Cutting planes from counting electrons and coupling spins: 7 electrons in 8 orbitals of the radical cation of cis-hex-3-ene-1,5-diyne with its C4–C5 bond stretched to 3.25 Å

C₆H₄⁺, the radical cation of cis-hex-3-ene-1,5-diyne (SMILES C#C/C=C\C#C, with its heavy atoms numbered from the left), with its C4–C5 bond stretched from 1.38 to 3.25 Å. It lies in the xy plane. Bond lengths in Å: C3–C4 1.39; C5–C6 1.22. We keep 7 electrons in 8 localized ROHF/6-31G orbitals of the doublet, and freeze the other 32. Filled in the mean field: 1 = σ(C4–C5), 2 = πz(C5–C6), 3 = π(C5–C6). Half filled: 4 = pz(C1) − pz(C3) − pz(C4). Empty: 5 = σ*(C4–C5), 6 = πz*(C3–C4), 7 = π*(C5–C6), 8 = πz*(C5–C6).

H = Σ h_pq E_pq + ½ Σ (pq|rs)(E_pq E_rs − δ_qr E_ps), where E_pq = a_p†a_q + b_p†b_q, and a and b annihilate up and down electrons. Our bounds are for this finite model, defined by these rounded integrals, with h_pq = h_qp, (pq|rs) = (qp|rs) = (rs|pq) and all others zero. Repulsion integrals under 4 were replaced by their mean field. All energies are in millihartree.
h11 = −2261, h22 = −2543, h33 = −2543, h44 = −1612, h55 = −2333, h66 = −1392, h77 = −2223, h88 = −2223, h13 = 3, h15 = 347, h17 = 13, h24 = −10, h28 = −158, h37 = −158, h46 = −193, h48 = 1, h57 = 3, h68 = 6
(11|11) = 414, (11|22) = 259, (11|33) = 259, (11|44) = 267, (11|55) = 422, (11|66) = 298, (11|77) = 266, (11|88) = 266, (22|22) = 482, (22|33) = 443, (22|44) = 121, (22|55) = 314, (22|66) = 123, (22|77) = 450, (22|88) = 487, (33|33) = 482, (33|44) = 121, (33|55) = 315, (33|66) = 123, (33|77) = 486, (33|88) = 450, (44|44) = 355, (44|55) = 250, (44|66) = 386, (44|77) = 121, (44|88) = 121, (55|55) = 470, (55|66) = 281, (55|77) = 325, (55|88) = 326, (66|66) = 479, (66|77) = 124, (66|88) = 124, (77|77) = 513, (77|88) = 473, (88|88) = 513
(12|12) = 11, (13|13) = 11, (14|14) = 12, (15|15) = 192, (16|16) = 14, (17|17) = 16, (18|18) = 16, (23|23) = 20, (25|25) = 14, (27|27) = 14, (28|28) = 145, (35|35) = 14, (37|37) = 145, (38|38) = 14, (45|45) = 8, (46|46) = 112, (56|56) = 11, (57|57) = 21, (58|58) = 21, (78|78) = 20
(11|15) = 28, (11|28) = 66, (11|37) = 66, (11|46) = 77, (22|15) = −123, (22|17) = −4, (22|24) = 4, (22|28) = 8, (22|37) = 6, (22|46) = 13, (22|57) = −4, (33|15) = −123, (33|17) = −5, (33|24) = 4, (33|28) = 7, (33|37) = 8, (33|46) = 13, (33|57) = −4, (44|15) = 97, (44|28) = 17, (44|37) = 17, (44|46) = 24, (44|57) = 4, (55|15) = −38, (55|28) = 94, (55|37) = 94, (55|46) = 68, (66|15) = 120, (66|28) = 18, (66|37) = 18, (66|46) = 14, (66|57) = 5, (77|15) = −130, (77|17) = −5, (77|24) = 4, (77|28) = −5, (77|37) = −6, (77|46) = 13, (77|57) = −4, (88|15) = −130, (88|17) = −4, (88|24) = 4, (88|28) = −6, (88|37) = −4, (88|46) = 13, (88|57) = −4
(12|18) = 11, (12|25) = −12, (12|58) = −14, (13|17) = 11, (13|35) = −12, (13|37) = −4, (13|57) = −13, (14|16) = 12, (14|45) = 9, (14|56) = 10, (15|17) = 4, (15|28) = −49, (15|37) = −49, (15|46) = 49, (15|57) = 5, (16|45) = 10, (16|56) = 12, (17|35) = −13, (17|57) = −17, (18|25) = −13, (18|58) = −18, (23|78) = 18, (25|58) = 16, (27|38) = 14, (28|37) = 116, (28|46) = 4, (35|57) = 16, (37|46) = 4, (45|56) = 8

How far can a lower bound on the energy E of the lowest doublet be raised by linear inequalities that can be derived by hand, with no new matrix conditions? The variational 2-RDM (two-electron reduced density matrix) lower bound, or bootstrap, is a semidefinite program. Its unknowns are the one- and two-body moments (expectation values), and it minimizes ⟨H⟩ under conditions that the true state meets. The moments that it finds, the minimizer, need not be those of any state. They can be taken real, and averaged over spin rotations and the changes of orbitals' signs that leave H unchanged. For an open shell, averaging over rotations makes the program smaller but the bound weaker. We start with the sum rules ⟨N⟩ = 7, ⟨E_pq N⟩ = 7⟨E_pq⟩ and ⟨S²⟩ = ¾, and with ⟨O†O⟩ ≥ 0 for every O that removes two electrons (the P condition), adds two (Q) or moves one (G). At each step we try several further conditions, and keep the cheapest that gains at least half as much as the best.

For orbital 1, say, n1 = E11, m1 = 2 − n1, q1 = n1 − 1, S1 is its spin, and z1, s1 and d1 project on zero, single and double occupation. A configuration lists the number of electrons in each orbital. The upper bound comes from a trial state, here the lowest doublet eigenvector, at −10352.005. Its main configurations, with their weights rounded down, are 22210000 68.3%, 02212000 16.1%, 12211000 5.7%, 21110011 1.7%, 20210002 1.5%, 22010020 1.5%. Numbers are computed in floating point unless they are called proved. Proved bounds are rounded outwards. Unproved energies and gains can be off by 1 in their last digit, as we round them so that they add up. Working uses the printed numbers, an expectation value given without working uses the unrounded moments, and a 0 may be a small number rounded.

Step 1. P, Q and G give −10382.440, which leaves a gap of 30.435. We show a few of the moments, rounded, in units of 10⁻³. We mostly pick ones that differ a lot from the trial state's, or that a test below depends on.
moment | meaning | trial state | minimizer
d7 | π*(C5–C6) doubly occupied | 24 | 36
q4 | excess electrons in orbital 4 | −5 | 94
m2n8 | holes in πz(C5–C6) times electrons in πz*(C5–C6) | 131 | 188
m3n7 | holes in π(C5–C6) times electrons in π*(C5–C6) | 131 | 187
S2·S4 | spin correlation of πz(C5–C6) and orbital 4 | −3 | −83
S2·S7 | spin correlation of πz(C5–C6) and π*(C5–C6) | 6 | 13
E51 | an electron from σ(C4–C5) to σ*(C4–C5) | −61 | −90
Against the trial state, the minimizer changes the terms of H that move no electrons by +28.99. Among the others, it saves most on moving an electron from σ(C4–C5) to σ*(C4–C5) (−20.99), then two electrons from σ(C4–C5) and orbital 4 to σ*(C4–C5) and πz*(C3–C4) (−10.80).

To find the numbered tests, we scan thousands of simple inequalities at the minimizer, and pick a few that it breaks, favouring short ones with a large estimated gain.

(1) An odd number of electrons in π(C5–C6), π*(C5–C6) and πz*(C5–C6) leaves a net spin. With Y = 2 m2 + m3 − n7 − n8 − 1 and T = S3 − S7 − S8, Y + 2Tz is odd, so its square is at least 1, and averaging over rotations gives 3Y² + 4T² ≥ 3.
⟨Y²⟩ = ⟨1 − m3 + 3 n7 + 3 n8 + 8 z2 + 2 z3 + 2 d7 + 2 d8 + 4 m2m3 − 4 m2n7 − 4 m2n8 − 2 m3n7 − 2 m3n8 + 2 n7n8⟩ = 1000 − 208 + 3(100) + 3(101) + 8(30) + 2(29) + 2(36) + 2(36) + 4(32) − 4(59) − 4(188) − 2(187) − 2(62) + 2(55) = 589
⟨T²⟩ = ⟨¾ s3 + ¾ s7 + ¾ s8 − 2 S3·S7 − 2 S3·S8 + 2 S7·S8⟩ = ¾(149) + ¾(28) + ¾(29) − 2(−9) − 2(14) + 2(−11) = 122.5
⟨3Y² + 4T² − 3⟩ = 3(589) + 4(122.5) − 3000 = −743, which is impossible. The trial state gives 200. Mixing in 743/943 ≈ 79% of the trial state would repair it, so alone it can close at most that much of the gap.

(2) X = m2 + m3 − n7 − n8, or 4 less the electrons in πz(C5–C6), π(C5–C6), π*(C5–C6) and πz*(C5–C6), takes integer values, so X² ≥ X.
⟨X⟩ = ⟨m2 + m3 − n7 − n8⟩ = 204 + 208 − 100 − 101 = 211
⟨X²⟩ = ⟨m2 + m3 + n7 + n8 + 2 z2 + 2 z3 + 2 d7 + 2 d8 + 2 m2m3 − 2 m2n7 − 2 m2n8 − 2 m3n7 − 2 m3n8 + 2 n7n8⟩ = 204 + 208 + 100 + 101 + 2(30) + 2(29) + 2(36) + 2(36) + 2(32) − 2(59) − 2(188) − 2(187) − 2(62) + 2(55) = 57
⟨½X(X − 1)⟩ = ½(57) − ½(211) = −77, which is impossible. The trial state gives 0.5.

(3) The spin of πz(C5–C6) can couple to π*(C5–C6) only while that holds one electron, and S2·S7 is −¾ in a singlet and ¼ in a triplet. So S2·S7 ≤ ¼ s7.
⟨¼ s7 − S2·S7⟩ = ¼(28) − 13 = −6, which is impossible. The trial state gives 3.4. So alone it can close at most 6/9.4 ≈ 64% of the gap.

A condition's cost is its number of Lagrange multipliers: one for an equation or inequality, and r(r + 1)/2 for each spin block with r rows, which makes 6304 for P, Q and G. Its gain is the rise in the bound when we add it and solve again.
condition | cost | gain
(1) alone | 1 | 2.279
(2) alone | 1 | 6.509
(3) alone | 1 | 0.069
(1), (2) and (3) | 3 | 6.530
(3) for every choice of orbitals | 56 | 0.151
We keep (2) alone, and the gap falls to 23.926.

Step 2.
moment | meaning | trial state | minimizer
d6 | πz*(C3–C4) doubly occupied | 0 | 8
m2n8 | holes in πz(C5–C6) times electrons in πz*(C5–C6) | 131 | 178
S2·S4 | spin correlation of πz(C5–C6) and orbital 4 | −3 | −63
S7·S8 | spin correlation of π*(C5–C6) and πz*(C5–C6) | −9 | −18
E51 | an electron from σ(C4–C5) to σ*(C4–C5) | −61 | −79

(4) The spin of πz*(C3–C4) can't pair fully with orbital 4 and σ*(C4–C5) at once. They have spin j ≤ 1, and its product with a spin ½ is at least −(j + 1)/2. So S6·(S4 + S5) ≥ −s6.
⟨s6 + S4·S6 + S5·S6⟩ = 4 + (−1) + (−9) = −6, which is impossible. The trial state gives 3.1. So alone it can close at most 6/9.1 ≈ 66% of the gap.

(5) X = m2 − n8, or 2 less the electrons in πz(C5–C6) and πz*(C5–C6), takes integer values, so X² ≥ X.
⟨X⟩ = ⟨m2 − n8⟩ = 169 − 98 = 71
⟨X²⟩ = ⟨m2 + n8 + 2 z2 + 2 d8 − 2 m2n8⟩ = 169 + 98 + 2(31) + 2(33) − 2(178) = 39
⟨½X(X − 1)⟩ = ½(39) − ½(71) = −16, which is impossible. The trial state gives 1.5.

(6) An odd number of electrons in σ*(C4–C5) leaves a net spin. With Y = n5 − 1 and T = S5 + 2 S7 + 2 S8, Y + 2Tz is odd, so 3Y² + 4T² ≥ 3.
⟨Y²⟩ = ⟨1 − n5 + 2 d5⟩ = 1000 − 471 + 2(177) = 883
⟨T²⟩ = ⟨¾ s5 + 3 s7 + 3 s8 + 4 S5·S7 + 4 S5·S8 + 8 S7·S8⟩ = ¾(117) + 3(32) + 3(32) + 4(−11) + 4(−11) + 8(−18) ≈ 48
⟨3Y² + 4T² − 3⟩ = 3(883) + 4(48) − 3000 = −159, which is impossible. The trial state gives 316. So alone it can close at most 159/475 ≈ 33% of the gap.

A triangle inequality says that the probabilities of an occupation pattern on three spin orbitals and of its opposite have a nonnegative sum.
condition | cost | gain
(4) alone | 1 | 0.159
(5) alone | 1 | 0.216
(6) alone | 1 | 0.237
(1) alone | 1 | 0.000
(4), (5) and (6) | 3 | 0.540
(5) for every choice of orbitals | 28 | 0.871
(3) for every choice of orbitals | 56 | 0.065
(4) for every choice of orbitals | 168 | 0.160
(6) for every choice of orbitals | 168 | 0.237
all triangle inequalities | 1120 | 1.060
The last addition has cut the gain of (1) from 2.279 to 0.000. We keep (4), (5) and (6), and the gap falls to 23.386.

Step 3.
moment | meaning | trial state | minimizer
q4 | excess electrons in orbital 4 | −5 | 77
m3n7 | holes in π(C5–C6) times electrons in π*(C5–C6) | 131 | 176
q4n6 | excess electrons in orbital 4 times electrons in πz*(C3–C4) | −5 | −17
S2·S4 | spin correlation of πz(C5–C6) and orbital 4 | −3 | −50
E51 | an electron from σ(C4–C5) to σ*(C4–C5) | −61 | −74

(7) X = q4 + n6, the electrons in orbital 4 and πz*(C3–C4) less 1, takes integer values, so X² ≥ X.
⟨X⟩ = ⟨q4 + n6⟩ = 77 + 19 = 96
⟨X²⟩ = ⟨1 + n6 − s4 + 2 d6 + 2 q4n6⟩ = 1000 + 19 − 919 + 2(5) + 2(−17) = 76
⟨½X(X − 1)⟩ = ½(76) − ½(96) = −10, which is impossible. The trial state gives 0.2.

(8) An odd number of electrons in π(C5–C6), π*(C5–C6) and πz*(C5–C6) leaves a net spin. With Y = m3 − n7 + n8 − 1 and T = S3 + S7 + S8, Y + 2Tz is odd, so 3Y² + 4T² ≥ 3.
⟨Y²⟩ = ⟨1 − m3 + 3 n7 − n8 + 2 z3 + 2 d7 + 2 d8 − 2 m3n7 + 2 m3n8 − 2 n7n8⟩ = 1000 − 158 + 3(98) − 97 + 2(33) + 2(32) + 2(33) − 2(176) + 2(42) − 2(50) = 867
⟨T²⟩ = ⟨¾ s3 + ¾ s7 + ¾ s8 + 2 S3·S7 + 2 S3·S8 + 2 S7·S8⟩ = ¾(92) + ¾(34) + ¾(31) + 2(−15) + 2(7) + 2(−14) ≈ 74
⟨3Y² + 4T² − 3⟩ = 3(867) + 4(74) − 3000 = −103, which is impossible. The trial state gives 102. So alone it can close at most 103/205 ≈ 50% of the gap.

condition | cost | gain
(7) alone | 1 | 0.462
(8) alone | 1 | 0.156
(7) for every choice of orbitals | 28 | 0.678
(3) for every choice of orbitals | 56 | 0.009
(8) for every choice of orbitals | 168 | 0.229
all triangle inequalities | 1120 | 0.768
We keep (7) alone, and the gap falls to 22.924.

In one more step we solve with 8 conditions, but the one that we would keep narrows the gap by under 1%. We stop without it.

Erdahl's T1 condition is ⟨O†O + OO†⟩ ≥ 0 for any sum O of products of three annihilators. The three-body terms cancel. T2 is like T1, but for products of a creator followed by two annihilators. T2′ extends T2 by letting each of its two squares add its own single annihilators, on any of the same orbitals, to O.
These three additions cost 5, and close 25% of the gap. Leaving out each addition in turn would lose 4.766, 0.631 and 0.462. For comparison, P, Q and G would leave 15.560 with all of T1 at a cost of 15792, or 7.432 with all of T2′ at a cost of 164856. On top of all of T2′, our inequalities would still gain 4.490, so it doesn't imply them all.

For the member of the multiplet with Sz = S, which S₊ annihilates, instead of the average over rotations, P, Q and G alone would cost 18200 and leave an energy gap of 26.304.

For the conditions that we kept, the Lagrange multipliers write H as a constant plus terms with nonnegative expectation values (a sum-of-squares certificate, too long to print). Rounding them and the trial state, checking in exact arithmetic and rounding the result outwards proves −10374.930 ≤ E ≤ −10352.004.
Evaluating the certificate in the trial state shows where the remaining gap is, rounded so as to add up: 5.887 in P, 1.205 in Q, 14.937 in G, 0.063 in (2), 0.817 in (4), (5) and (6) and 0.015 in (7).